Gap of an XYZ ferromagnet at its factorizing field on the checkerboard lattice

Spins ½ sit on the checkerboard lattice (each site has 4 axial bonds and 2 diagonal bonds). H sums a term h over the bonds: P + (3/2)Q on axial bonds and 2P + 3Q on diagonal bonds, where P projects on 3|↑↑⟩ − 4|↓↓⟩ and Q on the singlet. Bound the least nonzero level Δ in the limit of large tori.

All bounds are rounded outwards (lower ones down, upper ones up). The percentage width comes from the printed bounds.

In Pauli matrices, h = 5/8 − (123/200)XX′ − (27/200)YY′ − (1/8)ZZ′ − (7/100)(Z + Z′) on axial bonds and h = 5/4 − (123/100)XX′ − (27/100)YY′ − (1/4)ZZ′ − (7/50)(Z + Z′) on diagonal bonds. The two uniform products of |↑⟩ ± (√3/2)|↓⟩ have zero energy, and overlap by 1/7 per site.

Upper bounds. Call one ground state's spin 0 and the orthogonal spin 1. Then h on axial bonds gives 01 the energy 123/100 and 11 the energy 1/25, with amplitude −27/100 for 01 ↔ 10 and −2√3/25 for 01 ↔ 11; h on diagonal bonds gives 01 the energy 123/50 and 11 the energy 2/25, with amplitude −27/50 for 01 ↔ 10 and −4√3/25 for 01 ↔ 11. Waves of a few flips become orthogonal to both ground states on large tori. One flip spread evenly over all sites costs 4 × 24/25 + 2 × 48/25 = 192/25. The normalized uniform waves of one flip, two on axial bonds and two on diagonal bonds have the matrix [[192/25,−4√6/25,−8√3/25], [−4√6/25,809/50,−27√2/50], [−8√3/25,−27√2/50,371/25]], whose lowest level gives Δ ≤ 7.62. Bloch waves of all configurations within 1 move of one flip (8 per cell, 0.04 s) give 7.62, and 99.0% of the best one's weight is on single flips. Allowing up to 4 moves gains nothing in the first 3 digits.

Lower bounds come from H² ≥ γH. In H², products of disjoint bonds are ≥ 0, and adjacent ones obey {h,h′} ≥ −c(h + h′), with c set by the worse parity sector of three spins:
axial then axial, on ↓↑↑, ↑↓↑, ↑↑↓, ↓↓↓: h + h′ = [[111,−75,0,−48], [−75,150,−75,0], [0,−75,111,−48], [−48,0,−48,128]]/100, {h,h′} = [[5400,−8325,7929,−6672], [−8325,11250,−8325,7200], [7929,−8325,5400,−6672], [−6672,7200,−6672,8192]]/10000, c = 0.2278 ≤ 0.228
axial then diagonal, on ↓↑↑, ↑↓↑, ↑↑↓, ↓↓↓: h + h′ = [[147,−75,0,−96], [−75,225,−150,0], [0,−150,186,−48], [−96,0,−48,192]]/100, {h,h′} = [[5400,−8325,7929,−6672], [−8325,11250,−8325,7200], [7929,−8325,5400,−6672], [−6672,7200,−6672,8192]]/5000, c = 0.32404 ≤ 0.325
diagonal then diagonal, on ↓↑↑, ↑↓↑, ↑↑↓, ↓↓↓: h + h′ = [[111,−75,0,−48], [−75,150,−75,0], [0,−75,111,−48], [−48,0,−48,128]]/50, {h,h′} = [[5400,−8325,7929,−6672], [−8325,11250,−8325,7200], [7929,−8325,5400,−6672], [−6672,7200,−6672,8192]]/2500, c = 0.4557 ≤ 0.456
Also h ≤ h² ≤ (3/2)h on axial bonds and 2h ≤ h² ≤ 3h on diagonal bonds. So the weakest bonds, the axial ones, are left with γ = 1 − 4 × 0.325 − 6 × 0.228 ≈ −1.7, which proves nothing.

Knabe's argument squares the star of bonds at each site, which counts each adjacent pair once and each h² twice. The star of 6 has gap ≥ 1.19. Then the weakest bonds, the diagonal ones, are left with γ = 1.19 + 1.19 − 3 ≈ −0.62, which proves nothing.
The triangles of bonds have gap ≥ 2.093 (a root of 2500x² − 14025x + 18404). Square each instead, correct the count of h², and pay c for the adjacent pairs left over. Then the weakest bonds, the diagonal ones, are left with γ = 2 × 2.093 − 3 − 4 × 0.325 − 2 × 0.456 ≈ −1.0, which proves nothing.

A semidefinite program instead splits H² − γH, sharing out its nearby products and each P and Q among clusters so that every cluster's operator is ≥ 0:
clusters added | shapes so far | unknown weights | Δ ≥ | seconds
three connected sites | 5 | 14 | 2.12 | 0.05
a site with its neighbours and all their mutual bonds | 6 | 44 | 4.07 | 0.4
loops of 3, 4 and 8 sites | 8 | 58 | 6.19 | 1
all connected sets of 4 | 23 | 198 | 6.20 | 1
all connected sets of 5 | 78 | 1101 | 7.50 | 6
Without the products of disjoint bonds, the last row would give 3.37.

So 7.50 ≤ Δ ≤ 7.62, a width of 1.6% of the upper bound.